Density-matrix bounds for cyanodiazomethane (C₂HN₃) as N1–N2–C1 bends, (6e, 5o)

The model geometry is planar Cs, with these bond lengths in Å: N1–N2 1.12; C1–N2 1.26; C1–C2 1.41; C2–N3 1.15; C1–H 1.08. Angles: N1–N2–C1 180°, C1–C2–N3 180°, C2–C1–N2 122°, H–C1–N2 120°. From there the angle N1–N2–C1 is set to θ = 90°, 105°, 120°, 135°, 150°, 165° and 180°, the two arms turning rigidly in the molecular plane, so that the dihedral C2–C1–N2–N1 is 0°. At each point H is the Coulomb Hamiltonian of 6 electrons in the 5 natural orbitals of a ¹A′ CASSCF/6-31G solution, with 14 inner orbitals (14 a′) kept full. This finite model is defined by its integrals in double precision, and its lower bounds say nothing about the continuum.

Orbitals at 165° (Cs labels; main atomic weights):
1 (a″): π(N1–N2, C1–N2); N2 2p 59%, N1 2p 20%
2 (a″): π(C1–C2, C2–N3); C2 2p 42%, N3 2p 31%
3 (a″): mixed π; N1 2p 37%, C1 2p 33%
4 (a″): π*(N1–N2, C1–N2); N2 2p 32%, N1 2p 27%, C1 2p 16%
5 (a″): π*(C1–C2, C2–N3); C2 2p 44%, N3 2p 30%

E(θ) is H's lowest singlet eigenvalue, in millihartree (mEh) from −239.440 hartree. The correlation energy will mean its depth below the restricted Hartree–Fock solution of H that is reached from Φ, the closed-shell determinant of these orbitals with most weight in that state. How do the lower bounds hold up along this path, and do MP2 or coupled cluster fall below them?

Energy bounds are rounded outwards (lower ones down, upper ones up), and MP2, CCSD and CCSD(T) energies towards E. The bounds' gaps, and the percentages that follow, come from the printed numbers, and are rounded up where marked ≤.

⟨H⟩ is linear in the one- and two-electron density matrices (the moments), so its minimum under conditions that every state obeys is a lower bound, here certified in interval arithmetic. The minimizing moments are called the optimum. With annihilators a, occupations n = a†a and their total N, ⟨B†B⟩ ≥ 0 for any linear combination B of monomials aa (D), a†a† (Q) or a†a (G). For aaa (T1) or a†aa (T2), the three-electron terms cancel in ⟨B†B + BB†⟩ ≥ 0. The moments are spin-invariant, and obey the sum rules ⟨X(N − 6)⟩ = ⟨XS_z⟩ = 0 for X = 1 or a†a.

Full CI gives the trial state Ψ (¹A′), which is numerically exact, so the gaps below are the lower bounds' own slack.
θ | natural occupations | weight of Φ | correlation energy | E ≤
90° | 1.99 1.94 1.89 0.12 0.06 | 0.92 | 64.4 | 143.960
105° | 1.99 1.95 1.91 0.10 0.06 | 0.92 | 64.0 | 61.699
120° | 1.99 1.95 1.91 0.10 0.05 | 0.92 | 64.7 | 6.868
135° | 1.99 1.95 1.91 0.10 0.05 | 0.92 | 65.7 | −30.688
150° | 1.99 1.95 1.91 0.10 0.05 | 0.92 | 66.5 | −54.936
165° | 1.99 1.95 1.91 0.10 0.05 | 0.92 | 67.0 | −68.434
180° | 1.99 1.95 1.91 0.10 0.05 | 0.92 | 67.2 | −72.886

Lower bounds, with each gap as a share of the correlation energy:
θ | DQ | DQG | DQG+T1 | DQG+T1+T2
90° | 114.2 (46%) | 141.50 (3.8%) | 143.709 (0.39%) | 143.957 (0.0047%)
105° | 32.4 (46%) | 59.28 (3.8%) | 61.445 (0.40%) | 61.696 (0.0047%)
120° | −22.8 (46%) | 4.47 (3.7%) | 6.595 (0.42%) | 6.865 (0.0046%)
135° | −60.6 (46%) | −33.06 (3.6%) | −30.973 (0.43%) | −30.690 (≤ 0.0031%)
150° | −85.0 (45%) | −57.28 (3.5%) | −55.226 (0.44%) | −54.938 (≤ 0.0031%)
165° | −98.5 (45%) | −70.76 (3.5%) | −68.725 (0.43%) | −68.437 (0.0045%)
180° | −102.8 (45%) | −75.21 (3.5%) | −73.175 (0.43%) | −72.888 (≤ 0.0030%)
mean seconds | 0.05 | 0.1 | 0.1 | 0.6

Next is the DQG optimum, uncertified. An eigenvalue is the least value of a condition's mean square over B with coefficients of norm 1 (– if above −10⁻⁵).
θ | DQG gap | largest difference from Ψ's occupations | T1 eigenvalue | T2 eigenvalue | gap closed by T1
90° | 2.46 | 0.0040 | −0.0069 | −0.012 | 90%
105° | 2.419 | 0.0037 | −0.0069 | −0.011 | 89%
120° | 2.398 | 0.0032 | −0.0067 | −0.011 | 89%
135° | 2.372 | 0.0032 | −0.0065 | −0.010 | 88%
150° | 2.344 | 0.0033 | −0.0063 | −0.0097 | 88%
165° | 2.326 | 0.0033 | −0.0062 | −0.0095 | 87%
180° | 2.324 | 0.0032 | −0.0062 | −0.0094 | 88%

At 90°, where the DQG gap is largest in mEh, Ψ has the leading weights |22200⟩ 0.915, |22020⟩ 0.033, |21111⟩ 0.026 (digits are occupations of that point's natural orbitals, in order). The DQG optimum violates T2, for example on orbitals 2 [π(C1–C2, C2–N3)], 4 [π*(N1–N2, C1–N2)] and 5 [π*(C1–C2, C2–N3)]. Take B₁ = a†₂↓a₄↑a₂↑ and B₂ = a†₅↓a₅↑a₄↑ (braces are anticommutators).
rounded mean of | Ψ | DQG
{B₁†, B₁} = n₂↑(1−n₂↓)n₄↑ + (1−n₂↑)n₂↓(1−n₄↑) = n₂↓ − n₂↑n₂↓ + n₂↑n₄↑ − n₂↓n₄↑ | 0.0101 | 0.0033
{B₂†, B₂} = n₄↑n₅↑(1−n₅↓) + (1−n₄↑)(1−n₅↑)n₅↓ | 0.0014 | −0.0007
{B₁†, B₂} = −[n₄↑ + (1−n₄↑)]a†₂↑a†₅↓a₅↑a₂↓ = −a†₂↑a†₅↓a₅↑a₂↓ | −0.0033 | −0.0051
The last column's −0.0007 for B₂ is already impossible, and the cross term makes it worse. For B = B₁ + B₂, ⟨B†B + BB†⟩ = 0.0033 − 0.0007 − 2×0.0051 = −0.0076, against 0.0049 in Ψ. Alone, this 2×2 block gives E ≥ 142.134, closing 26% of the gap.

That optimum also violates T1, for example on orbitals 2 [π(C1–C2, C2–N3)], 3 [mixed π] and 5 [π*(C1–C2, C2–N3)]. Take B₁ = a₅↑a₃↑a₂↓ and B₂ = a₅↓a₃↑a₂↑.
rounded mean of | Ψ | DQG
{B₁†, B₁} = n₂↓n₃↑n₅↑ + (1−n₂↓)(1−n₃↑)(1−n₅↑) = 1 − n₂↓ − n₃↑ − n₅↑ + n₂↓n₃↑ + n₂↓n₅↑ + n₃↑n₅↑ | 0.0106 | 0.0036
{B₂†, B₂} = n₂↑n₃↑n₅↓ + (1−n₂↑)(1−n₃↑)(1−n₅↓) | 0.0020 | 0.0001
{B₁†, B₂} = [n₃↑ + (1−n₃↑)]a†₂↓a†₅↑a₅↓a₂↑ = a†₂↓a†₅↑a₅↓a₂↑ | 0.0033 | 0.0051
In the last column the cross term's size exceeds the Cauchy–Schwarz limit √(0.0036×0.0001) = 0.0006. For B = B₁ − B₂, ⟨B†B + BB†⟩ = 0.0036 + 0.0001 − 2×0.0051 = −0.0065, against 0.0060 in Ψ. Alone, this 2×2 block gives E ≥ 141.977, closing 19% of the gap.

At 165°, Ψ has the leading weights |22200⟩ 0.923, |22020⟩ 0.028, |21111⟩ 0.019. The DQG optimum violates T2, for example on orbitals 2 [π(C1–C2, C2–N3)], 4 [π*(N1–N2, C1–N2)] and 5 [π*(C1–C2, C2–N3)]. Take B₁ = a†₂↓a₄↑a₂↑ and B₂ = a†₅↓a₅↑a₄↑.
rounded mean of | Ψ | DQG
{B₁†, B₁} = n₂↑(1−n₂↓)n₄↑ + (1−n₂↑)n₂↓(1−n₄↑) = n₂↓ − n₂↑n₂↓ + n₂↑n₄↑ − n₂↓n₄↑ | 0.0092 | 0.0044
{B₂†, B₂} = n₄↑n₅↑(1−n₅↓) + (1−n₄↑)(1−n₅↑)n₅↓ | 0.0011 | −0.0002
{B₁†, B₂} = −[n₄↑ + (1−n₄↑)]a†₂↑a†₅↓a₅↑a₂↓ = −a†₂↑a†₅↓a₅↑a₂↓ | −0.0023 | −0.0038
The last column's −0.0002 for B₂ is already impossible, and the cross term makes it worse. For B = B₁ + B₂, ⟨B†B + BB†⟩ = 0.0044 − 0.0002 − 2×0.0038 = −0.0034, against 0.0057 in Ψ. Alone, this 2×2 block gives E ≥ −70.53, closing 9.9% of the gap.

That optimum also violates T1, for example on orbitals 3 [mixed π], 4 [π*(N1–N2, C1–N2)] and 5 [π*(C1–C2, C2–N3)]. Take B₁ = a₅↑a₄↓a₃↑ and B₂ = a₅↑a₄↑a₃↓.
rounded mean of | Ψ | DQG
{B₁†, B₁} = n₃↑n₄↓n₅↑ + (1−n₃↑)(1−n₄↓)(1−n₅↑) = 1 − n₃↑ − n₄↓ − n₅↑ + n₃↑n₄↓ + n₃↑n₅↑ + n₄↓n₅↑ | 0.0084 | 0.0041
{B₂†, B₂} = n₃↓n₄↑n₅↑ + (1−n₃↓)(1−n₄↑)(1−n₅↑) | 0.0011 | 0.0008
{B₁†, B₂} = [n₅↑ + (1−n₅↑)]a†₃↑a†₄↓a₄↑a₃↓ = a†₃↑a†₄↓a₄↑a₃↓ | 0.0023 | 0.0037
In the last column the cross term's size exceeds the Cauchy–Schwarz limit √(0.0041×0.0008) = 0.0018. For B = B₁ − B₂, ⟨B†B + BB†⟩ = 0.0041 + 0.0008 − 2×0.0037 = −0.0025, against 0.0049 in Ψ. Alone, this 2×2 block gives E ≥ −70.72, closing 1.7% of the gap.

At 180°, Ψ has the leading weights |22200⟩ 0.922, |22020⟩ 0.029, |21111⟩ 0.018. The DQG optimum violates T2, for example on orbitals 2 [π(C1–C2, C2–N3)], 4 [π*(N1–N2, C1–N2)] and 5 [π*(C1–C2, C2–N3)]. Take B₁ = a†₂↓a₄↑a₂↑ and B₂ = a†₅↓a₅↑a₄↑.
rounded mean of | Ψ | DQG
{B₁†, B₁} = n₂↑(1−n₂↓)n₄↑ + (1−n₂↑)n₂↓(1−n₄↑) = n₂↓ − n₂↑n₂↓ + n₂↑n₄↑ − n₂↓n₄↑ | 0.0090 | 0.0044
{B₂†, B₂} = n₄↑n₅↑(1−n₅↓) + (1−n₄↑)(1−n₅↑)n₅↓ | 0.0011 | −0.0002
{B₁†, B₂} = −[n₄↑ + (1−n₄↑)]a†₂↑a†₅↓a₅↑a₂↓ = −a†₂↑a†₅↓a₅↑a₂↓ | −0.0022 | −0.0037
The last column's −0.0002 for B₂ is already impossible, and the cross term makes it worse. For B = B₁ + B₂, ⟨B†B + BB†⟩ = 0.0044 − 0.0002 − 2×0.0037 = −0.0032, against 0.0057 in Ψ. Alone, this 2×2 block, the better of two tried, gives E ≥ −74.98, closing 9.9% of the gap.

MP2, CCSD (iterated from the CISD amplitudes) and CCSD(T) are floating-point values for the same H, on the restricted Hartree–Fock solution that Φ relaxes to.
θ | HOMO–LUMO gap (hartree) | MP2 | CCSD | CCSD(T)
90° | 0.46 | 171.0 | 144.18 | 144.003
105° | 0.49 | 87.2 | 61.95 | 61.762
120° | 0.50 | 31.8 | 7.15 | 6.940
135° | 0.50 | −5.8 | −30.39 | −30.609
150° | 0.50 | −29.9 | −54.62 | −54.852
165° | 0.50 | −43.3 | −68.11 | −68.347
180° | 0.50 | −47.8 | −72.56 | −72.798
All the values shown lie above the upper bounds, and so above E.

One point's lower bound and another's upper bound enclose E(90°) − E(180°), which the trial energies put at 216.846.
conditions | at least | at most | width over that
DQG | 141.50 − (−72.886) = 214.386 | 143.960 − (−75.21) = 219.17 | 2.2%
DQG+T1 | 143.709 − (−72.886) = 216.595 | 143.960 − (−73.175) = 217.135 | 0.25%
DQG+T1+T2 | 143.957 − (−72.886) = 216.843 | 143.960 − (−72.888) = 216.848 | 0.0023%
DQG proves that 180° is the lowest of these points in this orbital space, whereas DQ cannot rule out 150° or 165°.